Casimir bounds for Fe₈ as a sulfide-bridged doubly bridged double cubane

Sites 1, 2, 4, 6 are Fe³⁺ (s = 5/2); sites 3, 5, 7, 8 are Fe²⁺ (s = 2). H = Σ J Sᵢ·Sⱼ over 14 bonds (model values, cm⁻¹):
J = 400 on 1–2, 1–4, 2–4
J = 200 on 3–6, 4–5
J = 150 on 5–7, 5–8, 7–8
J = 100 on 1–3, 2–3, 3–4, 5–6, 6–7, 6–8
Bound E₀, the lowest of its 810,000 energies, by splitting H into solvable pieces.

Bounds are rounded outwards (lower ones down, upper ones up). Gaps, the slack and its shares come from the printed numbers.

If H is a sum of pieces, E₀ is at least the sum of their lowest eigenvalues. S(A) sums the spins on the sites A, so S(A)² = Σ s(s+1) + 2Σ Sᵢ·Sⱼ. Two such spins of sizes a and b, coupled to c (written a ⊗ b → c), have S(A)·S(B) = [c(c+1) − a(a+1) − b(b+1)]/2. Images are under the 4 symmetries generated by (1 2) and (7 8).

Minimizing each bond, E₀ ≥ −3×400×(5/2)×(5/2 + 1) − 6×100×2×(5/2 + 1) − 2×200×2×(5/2 + 1) − 3×150×2×(2 + 1) = −20200. That would need S₄·S(1,2,3,5) = −2×8.75 − 2×7 = −31.5, below its minimum −25.

A star is a site with some of its neighbours. A linear program shares the couplings among stars:
  100 S₃·S(1,2,4,6) ≥ −100×2×(10 + 1) = −2200
  25 S₆·S(3,5,7,8) ≥ −25×(5/2)×(8 + 1) = −562.5
  200 S₄·S(1,2,5) ≥ −200×(5/2)×(7 + 1) = −4000
  75 S₅·S(6,7,8) ≥ −75×2×(13/2 + 1) = −1125
  75 S₇·S(5,6,8) ≥ −75×2×(13/2 + 1) = −1125; likewise S₈·S(5,6,7)
  200 S₁·S(2,4) ≥ −200×(5/2)×(5 + 1) = −3000; likewise S₂·S(1,4)
  75 S₃·S₆ ≥ −75×2×(5/2 + 1) = −525
Pairs in several pieces get their full J: 2×200 = 400 on 1–2, 1–4; 100 + 75 + 25 = 200 on 3–6; 75 + 25 = 100 on 5–6, 6–7; 2×75 = 150 on 5–7, 7–8 (and pairs equivalent by symmetry). So E₀ ≥ −2200 − 562.5 − 4000 − 1125 − 2×1125 − 2×3000 − 525 = −16662.5. No weights do better: ⟨Sᵢ·Sⱼ⟩ = −7.5 on 1–2, 1–4, 2–4; −5 on 1–3, 2–3, 3–4, 4–5, 6–7, 6–8; −7 on 3–6; −5.5 on 5–6; −4.75 on 5–7, 5–8; −5.25 on 7–8 obeys all such inequalities at this energy. But it makes S(1,2,3,4)² = 32.25 + 2×(−3×7.5 − 3×5) = −42.75, below its minimum 0.75.

Adding triangles and tetrahedra:
  50 S(1,2,3,4)² ≥ 50×(1/2)×(3/2) = 37.5
  50 S(5,6,7,8)² ≥ 50×(1/2)×(3/2) = 37.5
  150 S(1,2,4)² ≥ 150×(1/2)×(3/2) = 112.5
  25 S(5,7,8)² ≥ 0
  200 S₃·S₆ ≥ −200×2×(5/2 + 1) = −1400
  200 S₄·S₅ ≥ −200×2×(5/2 + 1) = −1400
Pairs in several pieces get their full J: 300 + 100 = 400 on 1–2, 1–4; 100 + 50 = 150 on 5–7, 7–8. Subtract the squares' s(s+1) terms, 650×8.75 + 275×6 = 7337.5. So E₀ ≥ 37.5 + 37.5 + 112.5 − 1400 − 1400 − 7337.5 = −9950. Bicliques such as S(1,2)·S(3,4) gain nothing.

S(A)², S(B)² and S(A)·S(B) commute, so mixed pieces are solvable too, bonded or not:
  100 S₃·S(1,2,4,6) + 25 S(1,2,4,6)² is least at 2 ⊗ 4 → 2: 100×(−10) + 25×20 = −500
  100 S₆·S(3,5,7,8) + 35 S(3,5,7,8)² is least at 5/2 ⊗ 3 → 1/2: 100×(−10) + 35×12 = −580
  −70 S₃·S(5,7,8) + 40 S(5,7,8)² is least at 2 ⊗ 1 → 3: −70×2 + 40×2 = −60
  200 S₄·S(1,2,5) + 50 S(1,2,5)² is least at 5/2 ⊗ 5 → 5/2: 200×(−15) + 50×30 = −1500
  −50 S₆·S(1,2,4) + 75 S(1,2,4)² is least at 5/2 ⊗ 1/2 → 3: −50×1.25 + 75×0.75 = −6.25
  −100 S₅·S(1,2) + 50 S(1,2)² is least at 2 ⊗ 2 → 4: −100×4 + 50×6 = −100
Pairs in several pieces get their full J: 150 + 2×100 + 50 = 400 on 1–2; 200 + 150 + 50 = 400 on 1–4; 100 − 100 = 0 on 1–5; 50 − 50 = 0 on 1–6, 4–6; 70 − 70 = 0 on 3–5, 3–7; 2×100 = 200 on 3–6; 80 + 70 = 150 on 5–7, 7–8. Subtract the squares' s(s+1) terms, 310×6 + 525×8.75 = 6453.75. So E₀ ≥ −500 − 580 − 60 − 1500 − 6.25 − 100 − 6453.75 = −9200.

Any state's mean energy bounds E₀ from above. A collinear state with 2, 3, 5, 7 down frustrates 1–4, 2–3, 5–7, 6–8 and gives −2×2500 − 2×1000 − 2×600 − 4×500 + 2×500 + 600 + 2500 = −6100. In a coupled state Sᵢ acts as gᵢS(A) (projection theorem), with g = 1 at first. Joining A to B adds the energy K times the product S(A)·S(B), where K = Σ J gᵢgⱼ over the bonds between them:
  S₁ with S₂, 5/2 ⊗ 5/2 → 2: product (6 − 8.75 − 8.75)/2 = −5.75, K = 400, energy −2300; g scales by 1/2 and 1/2.
  S₃ with S₆, 2 ⊗ 5/2 → 1/2: product (0.75 − 6 − 8.75)/2 = −7, K = 200, energy −1400; g scales by (6 − 7)/0.75 = −4/3 and 7/3.
  S₇ with S₈, 2 ⊗ 2 → 1: product (2 − 6 − 6)/2 = −5, K = 150, energy −750; g scales by 1/2 and 1/2.
  S(3,6) with S₅, 1/2 ⊗ 2 → 3/2: product (3.75 − 0.75 − 6)/2 = −1.5, K = 100×(7/3) = 700/3, energy −350; g scales by (0.75 − 1.5)/3.75 = −1/5 and 6/5.
  S(1,2) with S(3,5,6), 2 ⊗ 3/2 → 7/2: product (15.75 − 6 − 3.75)/2 = 3, K = 2×100×(4/15)×(1/2) = 80/3, energy 80; g scales by (6 + 3)/15.75 = 4/7 and 3/7.
  S(1,2,3,5,6) with S₄, 7/2 ⊗ 5/2 → 1: product (2 − 15.75 − 8.75)/2 = −11.25, K = 2×400×(2/7) + 100×(4/35) + 200×(18/35) = 2400/7, energy −27000/7; g scales by (15.75 − 11.25)/2 = 9/4 and −5/4.
  S(1…6) with S(7,8), 1 ⊗ 1 → 0: product (0 − 2 − 2)/2 = −2, K = 2×150×(1/2)×(81/70) + 2×100×(−9/20)×(1/2) = 900/7, energy −1800/7.
So E₀ ≤ −2300 − 1400 − 750 − 350 + 80 − 27000/7 − 1800/7 = −61840/7, with S = 0.

method | certified E₀ | relative gap to −8979.7
14 bonds | ≥ −20200.0 | 125%
+ 60 stars | ≥ −16662.5 | 86%
+ 10 triangles and tetrahedra | ≥ −9950.0 | 11%
+ 7 bicliques | ≥ −9950.0 | 11%
6 pieces as above | ≥ −9200.0 | 2.5%
SDP, ⟨O†O⟩ ≥ 0 for O linear in the spins (17 moments, <0.1 s) | ≥ −9865.0 | 9.9%
SDP, O quadratic (201 moments, 0.1 s) | ≥ −9027.2 | 0.53%
collinear | ≤ −6100.0 | 32%
coupled | ≤ −8834.2 | 1.6%
matrix-product state (14 multiplets kept, S = 0, 1 s) | ≤ −8979.7 | 0

Uncertified ⟨Sᵢ·Sⱼ⟩, averaged over images, in the matrix-product state (coupled state in brackets): −5.75 (−5.75) on 1–2, 1.00 (0.40) on 1–3, −3.31 (−3.21) on 1–4, −3.15 (−1.29) on 3–4, −6.89 (−7.00) on 3–6, −5.38 (−5.79) on 4–5, −4.46 (−3.50) on 5–6, −1.33 (−1.16) on 5–7, 0.67 (0.45) on 6–7, −5.00 (−5.00) on 7–8. The last split's slack, −8979.7 + 9200 = 220.3, divides among its pieces by how far their means in that state (from unrounded correlations) exceed their minima:
piece | mean | minimum | share with images
200 S₄·S(1,2,5) + 50 S(1,2,5)² | −1438 | −1500 | 28%
−50 S₆·S(1,2,4) + 75 S(1,2,4)² | 49 | −6.25 | 25%
−100 S₅·S(1,2) + 50 S(1,2)² | −64.5 | −100 | 16%
100 S₆·S(3,5,7,8) + 35 S(3,5,7,8)² | −554 | −580 | 12%
−70 S₃·S(5,7,8) + 40 S(5,7,8)² | −34 | −60 | 12%
100 S₃·S(1,2,4,6) + 25 S(1,2,4,6)² | −484 | −500 | 7%